Bottom of the lowest band, from local energies, in a one-dimensional lattice without a centre of inversion

A particle in the infinite continuum has H = −∇² + V, where

V = 0.5 C₁ − 0.3 C₂ + 0.3 C₃
C₁ = cos x
C₂ = cos 2x
C₃ = sin 2x

Here x is the position times the lattice's wave number b, and energies are in units of ħ²b²/2m. Bound the least energy E₀, which is measured from V's mean.

Bounds are rounded outwards (lower ones down, upper ones up). Percentages come from the printed numbers.

Term by term V ≥ −(0.5×1 + 0.3×1 + 0.3×1) = −1.1, and subdividing the cell proves V ≥ v = −0.895. To improve on E₀ ≥ −0.895, write H = (∇ + ∇S)†·(∇ + ∇S) + ε, with S real and periodic. Here ε = V + ∇²S − |∇S|² is the local energy of exp(−S). The first term is nonnegative and annihilates exp(−S), so min ε ≤ E₀ ≤ max ε (Barta).

Build S from C₁, C₂ and C₃. Each symmetrized wave C below has −∇²C = tC, so its coefficient in ∇Cᵢ·∇Cⱼ is that in CᵢCⱼ times (tᵢ + tⱼ − t)/2.

wave | t | size at most
C₁ | 1 | 1
C₂ | 4 | 1
C₃ | 4 | 1
C₄ = sin x | 1 | 1
C₅ = cos 3x | 9 | 1
C₆ = sin 3x | 9 | 1
C₇ = cos 4x | 16 | 1
C₈ = sin 4x | 16 | 1

C₁² = 1/2 + (1/2) C₂, so |∇C₁|² = 1/2 − (1/2) C₂
C₁C₂ = (1/2) C₁ + (1/2) C₅, so ∇C₁·∇C₂ = C₁ − C₅
C₁C₃ = (1/2) C₄ + (1/2) C₆, so ∇C₁·∇C₃ = C₄ − C₆
C₂² = 1/2 + (1/2) C₇, so |∇C₂|² = 2 − 2 C₇
C₂C₃ = (1/2) C₈, so ∇C₂·∇C₃ = −2 C₈
C₃² = 1/2 − (1/2) C₇, so |∇C₃|² = 2 + 2 C₇

For S = s₁C₁ + s₂C₂ + s₃C₃, ε has mean −0.5 s₁² − 2 s₂² − 2 s₃², and its terms include C₁ times 0.5 − s₁ − 2 s₁s₂, C₂ times −0.3 − 4 s₂ + 0.5 s₁² and C₃ times 0.3 − 4 s₃.

The coefficients 0.5, −0.075 and 0.075 would make ∇²S cancel V. Tuned for a term-by-term estimate, S = 0.54 C₁ − 0.038 C₂ + 0.075 C₃ gives
ε = −0.159938 + 0.00104 C₁ − 0.0022 C₂ − 0.081 C₄ − 0.04104 C₅ + 0.081 C₆ − 0.008362 C₇ − 0.0114 C₈.
The waves add up to at most 0.2261 in size, so E₀ ≥ −0.387.

Tuned for the true minimum, S = 0.49 C₁ − 0.025 C₂ + 0.063 C₃ gives
ε = −0.129238 + 0.0345 C₁ − 0.07995 C₂ + 0.048 C₃ − 0.06174 C₄ − 0.0245 C₅ + 0.06174 C₆ − 0.006688 C₇ − 0.0063 C₈.
At x = π, ε ≈ −0.226, and subdivision proves −0.233 ≤ ε ≤ 0.07 everywhere.

Since min ε is concave in S, it can be maximized numerically, and then proved by subdivision. The listed waves join S in order of their terms' sizes in the last ε above. The shortfall is measured from the upper end of −0.16113473 ≤ E₀ ≤ −0.16113472, which Ritz's method and a Schur complement give in 55 fully symmetric functions (the ground state is positive, so it has that symmetry).

waves in S | rounded coefficients of C₁, C₂, C₃ | E₀ ≥ | relative shortfall | time
C₁, C₂ and C₃ | 0.49, −0.025, 0.063 | −0.2304 | 43% | 6 ms
+ C₄, C₆ | 0.51, −0.036, 0.065 | −0.1825 | 13% | 6 ms
+ C₅, C₇, C₈ | 0.54, −0.038, 0.063 | −0.1634 | 1.4% | 19 ms
+ 8 more from the previous row's ε | 0.54, −0.037, 0.063 | −0.1611425 | 0.0048% | 34 ms

Add one wave to C₁, C₂ and C₃ and optimize again. C₄ with a rounded coefficient of −0.077 gives E₀ ≥ −0.2122 (removing 26% of the shortfall), C₆ with 0.0094 gives −0.1928 (54%), C₇ with −0.0010 gives −0.2266 (5.5%) and C₈ with −0.0017 gives −0.2180 (18%). C₅ removes little or nothing.

Second-order perturbation theory gives −0.5²×(1/2)/1 − 0.3²×(1/2)/4 − 0.3²×(1/2)/4 ≈ −0.1475, which is provably too high, by about 8.5% of |E₀|.